Quantum energy of scalar vibrations on a three-dimensional net with coordination 2, 4 and 6 at T = 1/4

The infinite net has sites A, B and C in each cell (r₁,r₂,r₃). The bonds are A–B, A–C(0,0,−1), B–C, B–C(1,0,0), B–C(0,1,0), C–C(0,1,0) and their translates, where a bare letter means cell 0. Each site has one displacement u, with mass 1 on A, B and 2 on C. Bonds have energy ½κ(u − u′)², with κ = 1 on every bond. With ħ and Boltzmann's constant 1, bound W, the excess of the quantum over the classical mean energy per mode.

Bounds are rounded outwards (lower ones down, upper ones up), and the gaps between them come from the printed numbers.

W is the mean of g = T(y coth y − 1), y = 2√x, over the eigenvalues x = ω² of D, the matrix of force constants with each row divided by the mass of its site. As a sum of 2Tx/(x + ν²) over Matsubara frequencies ν, g(x) has derivatives of alternating sign. The absolute entries of D map the site weights (1, 3, 2) to (7, 19, 13), at most 7 times as much, so x ≤ 7.

Site A has one spring to mass 2 and one spring to mass 1, so Dᵢᵢ = 2 and (D²)ᵢᵢ = 2² + 1/2 + 1 = 11/2.
Site B has three springs to mass 2 and one spring to mass 1, so Dᵢᵢ = 4 and (D²)ᵢᵢ = 4² + 3×1/2 + 1 = 37/2.
Site C has two springs to mass 2 and four springs to mass 1, so Dᵢᵢ = 3 and (D²)ᵢᵢ = 3² + 2×1/4 + 4×1/2 = 23/2.

For k = 0, 1, …, the moments mₖ = ⟨xᵏ⟩ begin 1, 3, 71/6, 53, 6059/24, 14921/12, 300013/48, 764423/24. The means of (7 − x)xᵏ begin 4, 55/6, 179/6, 2845/24, 12571/24, 117775/48.

A Gauss, Radau or Lobatto rule replaces the spectrum by a few weighted nodes with the same moments up to order K, fixing none, one or both ends of x's range as nodes. The others are the roots of a polynomial that is orthogonal under the weight which vanishes at those ends. The rule integrates a Hermite interpolant of g, whose remainder has one sign, so rules with a node at 0 give lower bounds and the others upper bounds.
K = 1: Lobatto gives (4/7) g(0) + (3/7) g(7), so W ≥ 0.459.
   Gauss gives g(3), so W ≤ 0.618.
K = 2: Radau gives (17/71) g(0) + (54/71) g(71/18), so W ≥ 0.565.
   Radau gives (96/113) g(55/24) + (17/113) g(7) ≈ 0.4337 + 0.1614, so W ≤ 0.596.
K = 3: Lobatto gives 0.1691 g(0) + 0.7520 g(179/55) + (683/8652) g(7) ≈ 0 + 0.4913 + 0.0847, so W ≥ 0.5760.
   Gauss, from the roots of 102x² − 630x + 683, gives 0.52617 g(1.4027) + 0.47383 g(4.7738) ≈ 0.1856 + 0.3993, so W ≤ 0.5849.
K = 4: Radau, from the roots of 2732x² − 18750x + 25693, gives 0.0689552 g(0) + 0.528818 g(1.8917) + 0.402227 g(4.971) ≈ 0 + 0.2344 + 0.3480, so W ≥ 0.5824.
   Radau, from the roots of 5084x² − 28900x + 28311, gives 0.46937 g(1.258) + 0.50705 g(4.4265) + 0.023582 g(7) ≈ 0.1519 + 0.4069 + 0.0253, so W ≤ 0.5841.
K = 5: Lobatto, from the roots of 113244x² − 728600x + 906811, gives 0.05149 g(0) + 0.4988 g(1.687) + 0.439084 g(4.74703) + 0.01060 g(7) ≈ 0 + 0.20284 + 0.36872 + 0.01137, so W ≥ 0.58293.
   Gauss, from the roots of 4252x³ − 38196x² + 95663x − 60359, gives 0.31944 g(0.95889) + 0.35645 g(2.8751) + 0.324108 g(5.14910) ≈ 0.082894 + 0.213774 + 0.286784, so W ≤ 0.58346.
K = 6: Radau, from the roots of 482872x³ − 4763316x² + 13785068x − 10857539, gives 0.02542 g(0) + 0.3890 g(1.281) + 0.29895 g(3.3606) + 0.286625 g(5.22286) ≈ 0 + 0.12770 + 0.19964 + 0.25593, so W ≥ 0.58327.
   Radau, from the roots of 1568912x³ − 13301556x² + 30795328x − 17860549, gives 0.27772 g(0.87929) + 0.3591 g(2.579) + 0.35992 g(5.0197) + 0.003283 g(7) ≈ 0.06705 + 0.19951 + 0.31332 + 0.00352, so W ≤ 0.58340.

Gaps are relative to the last row's midpoint, W ≈ 0.583, and K = 9 is skipped.
K | W ≥ | W ≤ | gap/W
6 | 0.58327 | 0.58340 | 0.022%
7 | 0.583309 | 0.583346 | 0.0063%
8 | 0.583328 | 0.583339 | 0.0019%
10 | 0.58333297 | 0.58333377 | 0.00014%
11 | 0.58333317 | 0.58333343 | 4.5×10⁻⁵%
These rules and 16 exact moments took 0.1 s. The Wigner–Kirkwood series begins 1 − 142/135 + 1696/945 − 48472/14175 ≈ −1.677, with growing terms. At K = 8, knowing only x ≤ 14 gives W ≤ 0.583343, and having no ceiling W ≤ 0.583346, which multiply the gap by 1.4 and 1.6.

Taking diagonal elements on C alone, with moments 1, 3, 23/2, 99/2, 1823/8, 8765/8, …, bounds its kinetic energy per coordinate: 0.41805833 ≤ ⟨p²/2m⟩ ≤ 0.41805848, where classically it is 1/8.